The saturation field of the spin-½ Heisenberg ladder with unequal legs, and with ring exchange

Each cell n ∈ ℤ has spins aₙ and bₙ of length ½ (ħ = 1), and

H = H₀ − h Sᶻ_total, with H₀ = Σₙ [aₙ·aₙ₊₁ + 0.5 bₙ·bₙ₊₁ + 0.25 aₙ·bₙ − 0.2 R(aₙ, bₙ, bₙ₊₁, aₙ₊₁)],

where R is the cyclic permutation of four spins plus its inverse. Bracket h_sat, the least h at which the polarized state is a ground state.

Bounds are rounded outwards (lower ones down, upper ones up), but values after ≈ are rounded to the nearest. Excesses come from the printed numbers.

The polarized state has ⟨H₀⟩ = 1/4 + 0.5 × 1/4 + 0.25 × 1/4 − 0.2 × 2 = 0.0375 per cell. A magnon (one spin lowered by a step) of momentum k costs an eigenvalue of h + T, where the Hermitian matrix T has

T_aa = −0.325 + 0.6 cos k, T_bb = 0.175 + 0.1 cos k, T_ab = −0.275.

With u = cos k, det(h + T) = h² + 0.7uh − 0.15h + 0.06u² + 0.0725u − 0.1325. This is h(h + 0.55) at k = 0 and h² − 0.85h − 0.145 at k = π. Over all k, the largest root in h occurs at k = π. Below it a magnon lowers the energy, so h_sat ≥ h₁ = (17 + √521)/40 ≈ 0.995636.

From above, H is the sum of the translates of

K = a₁·a₂ + (1/2) b₁·b₂ + (1/8) (a₁·b₁ + a₂·b₂) − (1/5) R(a₁, b₁, b₂, a₂) − h[(1/2) (aᶻ₁ + aᶻ₂ + bᶻ₁ + bᶻ₂)],

whose polarized state lies below all its states with 1, 2, 3 and 4 magnons beyond h ≈ 0.996, 1.4722, 0.332 and 0.000, so h_sat ≤ 1.473. Longer runs of sites in the order a₁, b₁, a₂, …, and added terms that cancel between translates, give these upper bounds:

best cluster tried of each length | equal shares | best terms added | excess over 0.99563 | time
a₁…b₂ | 1.473 | 1.473 | 48% | 0.06 s
a₁…a₃ | 1.431 | 1.144 | 15% | 0.09 s
a₁…b₃ | 1.309 | 1.066 | 7.1% | 0.1 s
a₁…a₄ | 1.396 | 1.008 | 1.2% | 0.2 s
a₁…b₄ | 1.223 | 1.0005 | 0.49% | 0.3 s
b₁…b₅ | 1.241 | 0.99564 | 0.0010% | 2 s

So 0.99563 ≤ h_sat ≤ 0.99564, which is within 0.00001 of h₁. The upper bound comes from the row b₁…b₅, by a separate certificate that is not printed.

With coupling g on R(aₙ, bₙ, bₙ₊₁, aₙ₊₁), and 2, 3 and 4 magnons kept within spans of only 32, 16 and 10 sites, which can understate or hide their binding:

g | h₁ | reached at | from 2 to 4 magnons | best upper bound on a₁…b₄
−0.1 | (41 + √409)/40 ≈ 1.5306 | k = π | not needed | 1.5306
−0.3 | (−7 + √761)/40 ≈ 0.5147 | k = π | 0.7726 (N = 2) | 0.8788
−0.4 | (−31 + √1129)/40 ≈ 0.0650 | k = π | 0.5783 (N = 2) | 0.8080